TM gap above band 1 of a rectangular photonic crystal of round rods, with plane group p2mm

Light in the plane of an infinite crystal obeys −∇²E = (2πν)² εE, for the field perpendicular to the plane, where ν is 1 over the vacuum wavelength. The cell is spanned by perpendicular vectors of lengths 1 and 0.8. With centres in fractional coordinates, ε = 6 in a disc of radius 0.27 centred at (0, 1/2); and ε = 1 elsewhere. Bound max ν₁(k) and min ν₂(k) over the Brillouin zone.

Bounds, including that on |k|, are rounded outwards (lower ones down, upper ones up). So are the percentages that bound gap/midgap, which come from the printed bounds on ν.

Wave vectors are listed in the reciprocal basis, so exp(2πi G·r) is periodic for integers G = (h, j), and |G|² = h² + 1.5625j². The discs fill f = π×0.27²/0.8 ≈ 0.28628 of the cell. So ε has mean 2.431 and Fourier coefficients 5 × f F S, where F = 2J₁(x)/x at x = 2π|G| × radius, and S is the mean of exp(−2πi G·r) over the centres. These are the first few, with each entry calculated from unrounded values:

G | G² | x | F | S | coefficient
(1, 0) | 1 | 1.70 | 0.681 | 1 | 0.975
(0, 1) | 1.5625 | 2.12 | 0.534 | −1 | −0.764
(1, 1) | 2.5625 | 2.72 | 0.322 | −1 | −0.460
(2, 0) | 4 | 3.39 | 0.107 | 1 | 0.154
(2, 1) | 5.5625 | 4.00 | −0.033 | −1 | 0.048
(0, 2) | 6.25 | 4.24 | −0.072 | 1 | −0.103
(1, 2) | 7.25 | 4.57 | −0.109 | 1 | −0.156

Write [g] for a function's matrix in the kept plane waves. Ritz's method, with [ε], gives upper bounds. By Cauchy–Schwarz, multiplication by a positive g is at least the operator that is [1/g]⁻¹ on those waves and 0 on the rest. Apply that to g = c − ε, with a constant c > 6. The omitted waves then decouple and see ε = c. So replacing [ε] by c − [1/g]⁻¹ gives lower bounds, so long as each omitted wave has |k + G|² ≥ cν².

For example, at k = (1/2, 0) keep the two waves with |k + G|² = 0.25, the next having 1.8125. The better standing wave puts 0.2863 + 0.1949 of its square in the discs, so ν₁² ≤ 0.25/(0.4812×6 + 0.5188×1), or ν₁ ≤ 0.271. For ν = 0.26, c ≈ 26.81, and the replacement's larger eigenvalue is c − 1/(0.4812×0.048054 + 0.5188×0.038745) ≈ 3.675, at most |k|²/ν² ≈ 3.698. So ν₁ ≥ 0.26 there.

Symmetry and time reversal leave 1/4 of the zone, a quadrilateral with corners Γ = (0, 0), X = (1/2, 0), Y = (0, 1/2) and S = (1/2, 1/2). There |k| ≤ 0.801, so c = (least omitted |G| − 0.801)²/0.63², rounded down, serves up to ν = 0.63. Where a coarse search puts the edges:

waves | next G² | c | ν₁ at S | ν₂ at X | time
15 | 6.25 | 7.27 | [0.348, 0.366] | [0.368, 0.399] | 6 ms
47 | 18.0625 | 29.9 | [0.3635, 0.3648] | [0.3952, 0.3975] | 10 ms
133 | 55.0625 | 110 | [0.36447, 0.36464] | [0.39699, 0.39732] | 45 ms
353 | 140.5625 | 307 | [0.364588, 0.364623] | [0.397218, 0.397287] | 0.4 s

With 353 waves, the symmetry points and corners have:

k | vacuum ν² | ν₁ | ν₂
Γ | 0, 1 (×2) | [0.000, 0.001] | [0.586, 0.587]
X | 1/4 (×2) | [0.263, 0.264] | [0.397, 0.398]
Y | 0.39 (×2) | [0.326, 0.327] | [0.450, 0.451]
S | 0.64 (×4) | [0.364, 0.365] | [0.504, 0.505]

The quadratic form is convex in k. So on a triangle, the top Ritz value in the centre's lowest state is greatest at a corner, and bounds ν₁ from above. Five triangles give ν₁ ≤ 0.4142:

corners | its ν there
Γ, Y, (1/4, 1/4) | 0.0537, 0.3807, 0.2466
Γ, X, (1/4, 1/4) | 0.0429, 0.3078, 0.2480
(1/4, 1/4), Y, S | 0.2770, 0.3472, 0.4142
(1/4, 1/4), X, (1/2, 1/4) | 0.2622, 0.2769, 0.3221
(1/4, 1/4), (1/2, 1/4), S | 0.2821, 0.3153, 0.4041

For ν₂, take the lower-bound form, replace it by its tangent in k at the centre, and add a large penalty, of rank one, on its own lowest state there. The least eigenvalue is then at most ν₂², and concave in k, so it's least at a corner. Five triangles give ν₂ ≥ 0.3472:

corners | its ν there
Γ, Y, S | 0.5336, 0.3893, 0.4151
Γ, (1/4, 0), (1/4, 1/4) | 0.5772, 0.4841, 0.5034
(1/4, 0), X, (1/4, 1/4) | 0.4824, 0.3472, 0.5039
(1/4, 1/4), X, (1/2, 1/4) | 0.5001, 0.3506, 0.4383
(1/4, 1/4), (1/2, 1/4), S | 0.4886, 0.4427, 0.4662

Now bisect the worst cell repeatedly, each half keeping its parent's bound if that is better.

triangles | max ν₁ ≤ | min ν₂ ≥ | gap/midgap ≥ | time
2 + 2 | 0.4627 | 0.3232 | not proved | 0.1 s
5 + 5 | 0.4142 | 0.3472 | not proved | 0.4 s
20 + 20 | 0.3658 | 0.3964 | 8.0% | 2.0 s
80 + 80 | 0.3647 | 0.3972 | 8.5% | 7.3 s

So 0.3647 < ν < 0.3972 has no TM mode. Conversely ν₁ ≥ 0.364588 at S and ν₂ ≤ 0.397287 at X, which encloses both edges and limits the ratio to 8.6%. Before rounding, the cutoff's uncertainty in those two levels makes up nearly all of the enclosures' combined width. Those two Ritz states hold 96% and 51% of their electric energy where ε = 6.

TE modes fill this gap: band 1 runs from 0 at Γ to above 0.52 at S.

With 147 waves and other sizes:

radius | max ν₁ | min ν₂
0.225 | [0.391, 0.393] | [0.438, 0.440]
0.255 | [0.372, 0.373] | [0.411, 0.412]
0.285 | [0.357, 0.358] | [0.382, 0.383]
0.315 | [0.346, 0.348] | [0.354, 0.355]

Raising ε anywhere lowers every frequency, so 0.373 < ν < 0.382 stays free of TM modes even if each radius errs independently by up to 0.015.